A few dressed operators in place of all of T1 and T2: 7 electrons in 6 orbitals of the radical S=[C]Cl with its C–Cl bond stretched to 2.75 Å

The radical CClS (SMILES S=[C]Cl), with its C–Cl bond stretched from 1.65 to 2.75 Å. It lies in the xy plane. Bond lengths in Å: S–C 1.58. We keep 7 electrons in 6 localized ROHF/6-31G orbitals of the doublet, and freeze the other 32. Filled in the mean field: 1 = sp(C), 2 = π(S–C), 3 = πz(S–C). Half filled: 4 = p(Cl). Empty: 5 = π*(S–C), 6 = πz*(S–C).

H = Σ h_pq E_pq + ½ Σ (pq|rs)(E_pq E_rs − δ_qr E_ps), where E_pq = a_p†a_q + b_p†b_q, and a and b annihilate up and down electrons. Our bounds are for this finite model, defined by these rounded integrals, with h_pq = h_qp, (pq|rs) = (qp|rs) = (rs|pq) and all others zero. Repulsion integrals under 3 were replaced by their mean field. All energies are in millihartree.
h11 = −2682, h22 = −2384, h33 = −2379, h44 = −1620, h55 = −2377, h66 = −2376, h12 = −18, h14 = −130, h15 = 39, h24 = −16, h25 = 200, h36 = 195, h45 = −65
(11|11) = 629, (11|22) = 314, (11|33) = 313, (11|44) = 243, (11|55) = 485, (11|66) = 484, (22|22) = 414, (22|33) = 377, (22|44) = 159, (22|55) = 384, (22|66) = 359, (33|33) = 414, (33|44) = 155, (33|55) = 358, (33|66) = 384, (44|44) = 525, (44|55) = 198, (44|66) = 191, (55|55) = 496, (55|66) = 452, (66|66) = 496
(12|12) = 21, (13|13) = 20, (14|14) = 21, (15|15) = 74, (16|16) = 75, (23|23) = 19, (24|24) = 3, (25|25) = 105, (26|26) = 10, (35|35) = 10, (36|36) = 105, (45|45) = 6, (46|46) = 3, (56|56) = 22
(11|14) = 67, (11|15) = −8, (11|24) = −6, (11|25) = −134, (11|36) = −134, (11|45) = 10, (22|14) = 28, (22|15) = −3, (22|24) = 16, (22|25) = 28, (22|36) = 20, (22|45) = 16, (33|14) = 29, (33|15) = −3, (33|24) = 13, (33|25) = 20, (33|36) = 30, (33|45) = 14, (44|12) = 13, (44|14) = −46, (44|15) = −16, (44|24) = −19, (44|25) = −31, (44|36) = −31, (44|45) = −31, (55|14) = 51, (55|15) = −6, (55|24) = 5, (55|25) = −86, (55|36) = −72, (55|45) = 14, (66|14) = 53, (66|15) = −5, (66|24) = 4, (66|25) = −72, (66|36) = −84, (66|45) = 13
(12|14) = −5, (12|15) = −38, (12|45) = −7, (13|16) = −38, (13|34) = 3, (13|46) = −7, (14|15) = 6, (14|25) = −17, (14|36) = −18, (14|45) = 7, (15|24) = −4, (15|45) = 12, (16|34) = −6, (16|46) = 13, (23|26) = 4, (23|35) = 4, (23|56) = 13, (24|25) = 10, (24|36) = 8, (25|36) = 84, (26|35) = 10, (26|56) = −6, (35|56) = −6

Can we bound the energy E of the lowest doublet to within 1 with a few well-chosen sums of cubic operators? The variational 2-RDM (two-electron reduced density matrix) lower bound, or bootstrap, is a semidefinite program. Its unknowns are the one- and two-body moments (expectation values), and it minimizes ⟨H⟩ under conditions that the true state meets. The moments that it finds, the minimizer, need not be those of any state. They can be taken real, and averaged over spin rotations and the changes of orbitals' signs that leave H unchanged. For an open shell, averaging over rotations makes the program smaller but the bound weaker. We start with the sum rules ⟨N⟩ = 7, ⟨E_pq N⟩ = 7⟨E_pq⟩ and ⟨S²⟩ = ¾, and with ⟨O†O⟩ ≥ 0 for every O that removes two electrons (the P condition), adds two (Q) or moves one (G). The three-index conditions T1 and T2 are large, so we impose them only on a few chosen operators, such as eigenvectors of their matrices at the current minimizer. Each can give a separate inequality, or a row of a small matrix, which covers their combinations too. At each step we try further conditions, shortlist them by their results, and from that list keep the cheapest that meets the target, or else the cheapest that gains at least half as much as the best.

For orbital 1, say, α1 = a1†a1, β1 = b1†b1, α1′ = 1 − α1, n1 = E11, m1 = 2 − n1, q1 = n1 − 1, S1 is its spin, and z1, s1 and d1 project on zero, single and double occupation. A configuration lists the number of electrons in each orbital. The upper bound comes from a trial state, here the lowest doublet eigenvector, at −10139.67. Its main configurations, with their weights rounded down, are 222100 90.6%, 211111 2.7%, 202120 1.5%, 220102 1.5%, 022102 0.85%, 022120 0.79%. Numbers are computed in floating point unless they are called proved. Proved bounds are rounded outwards. Unproved energies and gains can be off by 1 in their last digit, as we round them so that they add up. Working uses the printed numbers, an expectation value given without working uses the unrounded moments, and a 0 may be a small number rounded.

Step 1. P, Q and G give −10154.16, which leaves a gap of 14.49. We show a few of the moments, rounded, in units of 10⁻³. We mostly pick ones that differ a lot from the trial state's, or that a test below depends on.
moment | meaning | trial state | minimizer
m1 | holes in sp(C) | 45 | 90
z1 | sp(C) empty | 19 | 35
m1m3 | holes in sp(C) times holes in πz(S–C) | 5 | 82
S1·S4 | spin correlation of sp(C) and p(Cl) | −1 | −23
S4·S5 | spin correlation of p(Cl) and π*(S–C) | −1 | −25
E51² | a pair from sp(C) to π*(S–C) | −177 | −250
E61² | a pair from sp(C) to πz*(S–C) | −184 | −258
Against the trial state, the minimizer changes the terms of H that move no electrons by +15.7. Among the others, it saves most on moving a pair from sp(C) to πz*(S–C) (−5.6), then a pair from sp(C) to π*(S–C) (−5.4), then two electrons from π(S–C) and πz(S–C) to π*(S–C) and πz*(S–C) (−5.1).

Erdahl's T1 condition is ⟨O†O + OO†⟩ ≥ 0 for any sum O of products of three annihilators. The three-body terms cancel. T2 is like T1, but for products of a creator followed by two annihilators.
We count one eigenvector for each spin multiplet, and mark the quartets with a star. T1's lowest eigenvalues are −27, −24, −23, −21, −19, −17, −17, −16, −12, −11, −9.7, −8.1. T2's lowest eigenvalues are −39, −38, −36, −33, −33, −32, −29, −28, −28, −27, −27, −25*. The lowest eigenvector of T2 begins 0.37 a1†b5a1 + 0.36 b1†b5b1 − 0.35 a5†b6a6 − 0.28 a2†b5a2 − 0.27 b2†b5b2. These terms carry 54% of its weight, and on their own give ⟨O†O + OO†⟩ = 54, so the small terms are what makes it negative.

To find the numbered tests, we scan thousands of simple three-index inequalities at the minimizer, and pick a few that it breaks, favouring short ones with a large estimated gain.

(1) This tests the amplitude for moving an electron from sp(C) to p(Cl) with the T2 operators u = b1†a1a4 and v = b4†a1a4, writing (u,v) for ⟨u†v + vu†⟩.
(u,u) = ⟨α1β1′α4 + α1′β1α4′⟩ = ⟨½ m1 − z1 + ⅔ S1·S4⟩ = ½(90) − 35 + ⅔(−23) ≈ −5.3, which is already impossible
(v,v) = ⟨α1α4β4′ + α1′α4′β4⟩ = ⟨½ s4 + ⅔ S1·S4⟩ = ½(979) + ⅔(−23) ≈ 474
(u,v) = ⟨b4†b1α1′ − b4†b1α4⟩ = ⟨−½ E41n4 + ½ E41m1⟩ = −½(−93) + ½(−9) = 42
For O = 11u − v, (O,O) = 121(−5.3) + 474 − 22(42) ≈ −1091, which is impossible. The trial state gives 486. Mixing in 1091/1577 ≈ 69% of the trial state would repair it, so alone it can close at most that much of the gap.

T2′ extends T2 by letting each of its two squares add its own single annihilators, on any of the same orbitals, to O. Three sets in braces give the orbitals for each of O's three factors. Eigenvectors halfway to the trial state are taken at the mean of its moments and the minimizer's.
A condition's cost is its number of Lagrange multipliers: one for an equation or inequality, and r(r + 1)/2 for each spin block with r rows, which makes 2034 for P, Q and G. Its gain is the rise in the bound when we add it and solve again.
To search for good orbitals for a type of condition, we estimate the gains of many choices, solve with up to three of the most promising, and list the best. Other candidates may just take the orbitals of a numbered test. In all we solve with 13 conditions, and list 11.
condition | cost | gain
(1) alone | 1 | 0.48
10 lowest T1 eigenvectors as separate inequalities | 10 | 5.49
10 lowest T2 eigenvectors as separate inequalities | 10 | 4.83
10 lowest T2 eigenvectors halfway to the trial state as one matrix | 46 | 7.68
10 lowest T1 eigenvectors as one matrix | 55 | 5.91
10 lowest T1 eigenvectors halfway to the trial state as one matrix | 55 | 7.52
10 lowest T2 eigenvectors as one matrix | 55 | 5.39
18 lowest T1 eigenvectors as one matrix | 139 | 6.88
T2′ on the commutators [H, a_p] | 171 | 0.80
20 lowest T2 eigenvectors as one matrix | 174 | 6.63
T1 on {1,3}{3,6}{1,2,5,6} | 281 | 3.77
We keep the 10 lowest T1 eigenvectors as separate inequalities, and the gap falls to 9.00.

Step 2. The unit is now 10⁻⁴.
moment | meaning | trial state | minimizer
m1q4 | holes in sp(C) times excess electrons in p(Cl) | 30 | 224
S1·S4 | spin correlation of sp(C) and p(Cl) | −12 | −151
S2·S4 | spin correlation of π(S–C) and p(Cl) | 1 | 159
E63² | a pair from πz(S–C) to πz*(S–C) | −2385 | −2838
E41n4 | an electron from sp(C) to p(Cl), times electrons in p(Cl) | −379 | −795

T1's lowest eigenvalues are −126, −116, −114, −105, −93, −81, −74, −65, −47, −43*, −41, −33. T2's lowest eigenvalues are −189, −184, −173, −158, −150, −144, −142, −140, −138, −136*, −128, −127. The lowest eigenvector of T2 begins 0.29 a6†b6a6 + 0.27 a6†b5a4 − 0.26 a3†a4b2 − 0.24 b4†b6b4 + 0.24 a6†b4a4. These terms carry 34% of its weight, and on their own give ⟨O†O + OO†⟩ = 308.

(2) This tests the amplitude for moving an electron from sp(C) to p(Cl) with the T1 operators u = a1a4b4, v = a1b1a4 and w = a4a6b6.
(u,u) = ⟨α1α4β4 + α1′α4′β4′⟩ = ⟨½ + ½ q4 − ½ s4 − ½ m1q4⟩ = −16, which is already impossible
(v,v) = ⟨α1β1α4 + α1′β1′α4′⟩ = ⟨½ − ½ m1 + ½ q4 + z1 − ½ m1q4⟩ = 4867
(w,w) = ⟨α4α6β6 + α4′α6′β6′⟩ = ⟨½ − ½ q4 − ½ n6 + d6 + ½ q4n6⟩ = 4884
(u,v) = ⟨b4†b1α1′ − b4†b1α4⟩ = ⟨−½ E41n4 + ½ E41m1⟩ = 381
(u,w) = ⟨−a6†b6†b4a1⟩ = ⟨−½ E61E64⟩ = 173
(v,w) = ⟨a6†b6†b1a1⟩ = ⟨½ E61²⟩ = −1009
For O = 20u − 2v − w, (O,O) = 400(−16) + 4(4867) + 4884 − 80(381) − 40(173) + 4(−1009) = −23484, which is impossible. The trial state gives 16612. So alone it can close at most 23484/40096 ≈ 59% of the gap.

We solve with 12 conditions, and list 10.
condition | cost | gain
lowest T1 eigenvector | 1 | 0.16
lowest T2 eigenvector | 1 | 0.49
(2) alone | 1 | 0.19
10 lowest T1 eigenvectors as separate inequalities | 10 | 0.73
10 lowest T2 eigenvectors as separate inequalities | 10 | 0.86
10 lowest T1 eigenvectors as one matrix | 46 | 1.13
10 lowest T2 eigenvectors as one matrix | 46 | 1.20
T2 on {1,4}†{1}{2,4,5} | 99 | 0.70
20 lowest T2 eigenvectors as one matrix | 174 | 2.30
10 lowest T1 eigenvectors in one matrix with those kept | 191 | 2.37
We keep the 10 lowest T2 eigenvectors as one matrix, and the gap falls to 7.80.

Step 3.
moment | meaning | trial state | minimizer
z1 | sp(C) empty | 186 | 216
S3·S4 | spin correlation of πz(S–C) and p(Cl) | −2 | −74
S4·S6 | spin correlation of p(Cl) and πz*(S–C) | 1 | 127
E63² | a pair from πz(S–C) to πz*(S–C) | −2385 | −2779
E61E13 | electrons from sp(C) to πz*(S–C) and from πz(S–C) to sp(C) | −13 | 55

T1's lowest eigenvalues are −98, −80, −68, −66, −58, −47, −37, −33, −26, −25, −21, −19*. T2's lowest eigenvalues are −138, −128, −120, −119, −111, −107, −101, −101, −91, −90, −89, −87. The lowest eigenvector of T2 begins 0.64 a1†a4b1 − 0.33 a1†b4a1 + 0.32 b1†b4b1 + 0.29 a6†b6a4 − 0.17 a2†a2b1. These terms carry 73% of its weight, and on their own give ⟨O†O + OO†⟩ = 379.

(3) This tests the amplitude for moving an electron from πz(S–C) to πz*(S–C) with the T2′ operators u = b1†a1b6, v = α1′a3 and w = β1′a3.
(u,u) = ⟨α1β1′β6 + α1′β1β6′⟩ = ⟨½ m1 − z1 − ⅔ S1·S6⟩ = ½(498) − 216 − ⅔(28) ≈ 14.3
(v,v) = ⟨α1′α3 + α1′α3′⟩ = ⟨½ m1⟩ = ½(498) = 249
(w,w) = ⟨β1′α3 + β1′α3′⟩ = ⟨½ m1⟩ = ½(498) = 249
(u,v) = ⟨−a1†b6†b1a3⟩ = ⟨⅙ E63m1 − ⅓ E61E13⟩ = ⅙(−88) − ⅓(55) = −33
(u,w) = ⟨a1†b6†b1a3⟩ = ⟨−⅙ E63m1 + ⅓ E61E13⟩ = −⅙(−88) + ⅓(55) = 33
(v,w) = ⟨α1′β1′⟩ = ⟨z1⟩ = 216
For O = 2u + v − w, (O,O) = 4(14.3) + 249 + 249 + 4(−33) − 4(33) − 2(216) ≈ −141, which is impossible. The trial state gives 157.

condition | cost | gain
lowest T2 eigenvector | 1 | 0.23
(3) with any coefficients | 6 | 0.07
10 lowest T1 eigenvectors as separate inequalities | 10 | 0.76
10 lowest T2 eigenvectors as separate inequalities | 10 | 0.78
17 lowest T1 eigenvectors as separate inequalities | 17 | 0.79
10 lowest T1 eigenvectors as one matrix | 55 | 1.24
10 lowest T2 eigenvectors as one matrix | 55 | 0.91
T2′ on the commutators [H, a_p] | 171 | 0.00
10 lowest T2 eigenvectors in one matrix with those kept | 191 | 1.24
10 lowest T1 eigenvectors in one matrix with those kept | 210 | 2.05
T1 on {1,4}{4,5}{1,3,4,6} | 238 | 0.35
We keep the 10 lowest T1 eigenvectors as one matrix, and the gap falls to 6.56.

Step 4.
moment | meaning | trial state | minimizer
m2n5 | holes in π(S–C) times electrons in π*(S–C) | 1065 | 1293
n5n6 | electrons in π*(S–C) times electrons in πz*(S–C) | 413 | 654
S2·S3 | spin correlation of π(S–C) and πz(S–C) | −57 | −105
E51² | a pair from sp(C) to π*(S–C) | −1769 | −2007
E52E63 | electrons from π(S–C) to π*(S–C) and from πz(S–C) to πz*(S–C) | −3063 | −3262
Against the trial state, the minimizer changes the terms of H that move no electrons by +8.5. Among the others, it saves most on moving two electrons from π(S–C) and πz(S–C) to π*(S–C) and πz*(S–C) (−3.6), then a pair from πz(S–C) to πz*(S–C) (−2.7), then a pair from π(S–C) to π*(S–C) (−2.6).

T1's lowest eigenvalues are −86, −75, −67, −58, −40, −40, −34, −25, −25, −18, −12, −11*. T2's lowest eigenvalues are −120, −115, −114, −107, −100, −99, −93, −85, −81, −74, −74, −66. The lowest eigenvector of T2 begins 0.36 a1†a4b1 + 0.28 a2†b4a4 + 0.26 a6†b6a4 − 0.24 a6†b6a2 + 0.19 b1†b4b1. These terms carry 37% of its weight, and on their own give ⟨O†O + OO†⟩ = 357.

(4) This tests the amplitude for moving a pair from sp(C) to π*(S–C) with the T1 operators u = a2a5b5, v = a2a4b4 and w = a1b1a2.
(u,u) = ⟨α2α5β5 + α2′α5′β5′⟩ = ⟨½ m2 + d5 − ½ m2n5⟩ = 87
(v,v) = ⟨α2α4β4 + α2′α4′β4′⟩ = ⟨½ + ½ q4 − ½ s4 − ½ m2q4⟩ = 59
(w,w) = ⟨α1β1α2 + α1′β1′α2′⟩ = ⟨1 − m1 − ½ m2 + z1 + ½ m1m2⟩ = 9400
(u,v) = ⟨a5†b5†b4a4⟩ = ⟨½ E54²⟩ = 34
(u,w) = ⟨a5†b5†b1a1⟩ = ⟨½ E51²⟩ = −1004
(v,w) = ⟨a4†b4†b1a1⟩ = ⟨½ E41²⟩ = 2
For O = 9u − 3v + w, (O,O) = 81(87) + 9(59) + 9400 − 54(34) + 18(−1004) − 6(2) = −2942, which is impossible. The trial state gives 1189. So alone it can close at most 2942/4131 ≈ 71% of the gap.

We solve with 11 conditions, and list 10.
condition | cost | gain
lowest T2 eigenvector | 1 | 0.32
(4) alone | 1 | 0.08
10 lowest T1 eigenvectors as separate inequalities | 10 | 0.41
10 lowest T2 eigenvectors as separate inequalities | 10 | 0.62
15 lowest T1 eigenvectors as separate inequalities | 15 | 0.42
10 lowest T1 eigenvectors as one matrix | 55 | 0.68
10 lowest T2 eigenvectors as one matrix | 55 | 1.09
T1 on {1,4}{1,4,5}{2,4,5} | 146 | 0.15
10 lowest T2 eigenvectors in one matrix with those kept | 191 | 1.29
10 lowest T1 eigenvectors in one matrix with those kept | 465 | 1.67
We keep the 10 lowest T2 eigenvectors as one matrix, and the gap falls to 5.47.

Step 5.
moment | meaning | trial state | minimizer
z3 | πz(S–C) empty | 177 | 212
S3·S4 | spin correlation of πz(S–C) and p(Cl) | −2 | 96
S4·S5 | spin correlation of p(Cl) and π*(S–C) | −13 | −164
E52² | a pair from π(S–C) to π*(S–C) | −2421 | −2652
E52E63 | electrons from π(S–C) to π*(S–C) and from πz(S–C) to πz*(S–C) | −3063 | −3259

T1's lowest eigenvalues are −54, −47, −43, −39, −32, −30, −28, −25, −12, −11, −4.6, −0.9. T2's lowest eigenvalues are −101, −75, −66, −66, −59, −57, −53, −48*, −48, −44, −42, −41. The lowest eigenvector of T2 begins 0.55 a3†a4b3 − 0.37 a6†b6a4 − 0.28 a3†b4a3 + 0.27 a2†a4b2 + 0.27 b3†b4b3. These terms carry 66% of its weight, and on their own give ⟨O†O + OO†⟩ = −16.

(5) This tests the spins and occupations of πz(S–C), p(Cl) and πz*(S–C) with the T2′ operators u = a3E34, v = E64a6 and w = m3a4.
(u,u) = ⟨m3 − z3 − 2 S3·S4⟩ = 789 − 212 − 2(96) = 385
(v,v) = ⟨n6 − d6 − 2 S4·S6⟩ = 1022 − 327 − 2(28) = 639
(w,w) = ⟨m3 + 2 z3⟩ = 789 + 2(212) = 1213
(u,v) = ⟨−¼ m3n6 + S3·S6⟩ = −¼(1222) + (−243) = −548.5
(u,w) = ⟨½ m3 + z3⟩ = ½(789) + 212 = 606.5
(v,w) = ⟨−½ m3n6⟩ = −½(1222) = −611
For O = 5u + 3v − w, (O,O) = 25(385) + 9(639) + 1213 + 30(−548.5) − 10(606.5) − 6(−611) = −2265, which is impossible. The trial state gives 2604. So alone it can close at most 2265/4869 ≈ 47% of the gap.

We solve with 11 conditions, and list 10.
condition | cost | gain
(5) alone | 1 | 0.02
10 lowest T1 eigenvectors as separate inequalities | 10 | 0.40
10 lowest T2 eigenvectors as separate inequalities | 10 | 0.43
12 lowest T1 eigenvectors as separate inequalities | 12 | 0.40
10 lowest T2 eigenvectors as one matrix | 46 | 0.65
10 lowest T2 eigenvectors halfway to the trial state as one matrix | 46 | 0.85
10 lowest T1 eigenvectors as one matrix | 55 | 0.64
T2 on {3,6}†{1,4}{3,6} | 172 | 0.07
10 lowest T2 eigenvectors in one matrix with those kept | 409 | 1.05
10 lowest T1 eigenvectors in one matrix with those kept | 465 | 1.06
We keep the 10 lowest T2 eigenvectors halfway to the trial state as one matrix, and the gap falls to 4.62.

Step 6.
moment | meaning | trial state | minimizer
m2q4 | holes in π(S–C) times excess electrons in p(Cl) | 24 | 90
S1·S4 | spin correlation of sp(C) and p(Cl) | −12 | −72
S4·S5 | spin correlation of p(Cl) and π*(S–C) | −13 | −98
E54 | an electron from p(Cl) to π*(S–C) | 178 | 437
E52E63 | electrons from π(S–C) to π*(S–C) and from πz(S–C) to πz*(S–C) | −3063 | −3208

T1's lowest eigenvalues are −60, −47, −42, −36, −31, −28, −24, −18, −16, −8.1, −6.6, −3.6*. T2's lowest eigenvalues are −102, −72, −70, −67, −64, −57, −56, −46, −46, −45, −43, −40*. The lowest eigenvector of T2 begins 0.51 a5†b4a4 − 0.37 a5†b5a4 + 0.32 a2†a4b2 + 0.19 a5†a5b4 + 0.18 a2†b4a4. These terms carry 57% of its weight, and on their own give ⟨O†O + OO†⟩ = −3.

(6) This tests the amplitude for moving an electron from p(Cl) to π*(S–C) with the T1 operators u = a2a4b4, v = a2b4a5 and w = a2a4b5.
(u,u) = ⟨α2α4β4 + α2′α4′β4′⟩ = ⟨½ + ½ q4 − ½ s4 − ½ m2q4⟩ = 13
(v,v) = ⟨α2β4α5 + α2′β4′α5′⟩ = ⟨¼ m2 + ¼ n5 − ¼ m2q4 − ¼ m2n5 + ¼ q4n5 − ⅓ S2·S4 + ⅓ S2·S5 − ⅓ S4·S5⟩ = 85
(w,w) = ⟨α2α4β5 + α2′α4′β5′⟩ = ⟨¼ m2 + ¼ n5 − ¼ m2q4 − ¼ m2n5 + ¼ q4n5 + ⅓ S2·S4 − ⅓ S2·S5 − ⅓ S4·S5⟩ = 274
(u,v) = ⟨a5†a4α2′ − a5†a4β4⟩ = ⟨−½ E54 + ½ E54m4 + ⅙ E54m2 + ⅙ E52E24⟩ = −69
(u,w) = ⟨−b5†b4α2′ + b5†b4α4⟩ = ⟨½ E54 − ½ E54m4 − ⅓ E54m2 + ⅙ E52E24⟩ = 75
(v,w) = ⟨−a4†b5†b4a5⟩ = ⟨⅔ S4·S5⟩ = −65
For O = 6u + 3v − w, (O,O) = 36(13) + 9(85) + 274 + 36(−69) − 12(75) − 6(−65) = −1487, which is impossible. The trial state gives 1063.

We solve with 12 conditions, and list 10.
condition | cost | gain
T1 on {2}{4}{4,5} | 7 | 0.05
10 lowest T1 eigenvectors as separate inequalities | 10 | 0.31
10 lowest T2 eigenvectors as separate inequalities | 10 | 0.31
10 lowest T1 eigenvectors as one matrix | 55 | 0.40
10 lowest T2 eigenvectors as one matrix | 55 | 0.39
13 lowest T1 eigenvectors as one matrix | 79 | 0.48
20 lowest T2 eigenvectors as one matrix | 159 | 0.57
T2 on {2,5}†{1,4}{2,4,5} | 308 | 0.08
10 lowest T1 eigenvectors in one matrix with those kept | 465 | 0.74
10 lowest T2 eigenvectors in one matrix with those kept | 744 | 0.93
We keep the 13 lowest T1 eigenvectors as one matrix, and the gap falls to 4.14.

We stop here, at our limit of six steps.

These six additions cost 291, and fall short of the target. Leaving out each addition in turn would lose 0.00, 0.46, 0.60, 0.78, 0.96 and 0.48. For comparison, P, Q and G would leave 4.56 with all of T1 at a cost of 2695, or 0.91 with all of T2′ at a cost of 30201.

For the member of the multiplet with Sz = S, which S₊ annihilates, instead of the average over rotations, P, Q and G alone would cost 5772 and leave an energy gap of 9.67.

For the conditions that we kept, the Lagrange multipliers write H as a constant plus terms with nonnegative expectation values (a sum-of-squares certificate, too long to print). Rounding them and the trial state, checking in exact arithmetic and rounding the result outwards proves −10143.81 ≤ E ≤ −10139.66.
Evaluating the certificate in the trial state shows where the remaining gap is, rounded so as to add up: 0.07 in P, 0.49 in Q, 1.61 in G, 0.40 in step 2's addition, 0.37 in step 3's addition, 0.54 in step 4's addition, 0.29 in step 5's addition and 0.37 in step 6's addition. The other condition has under 0.01.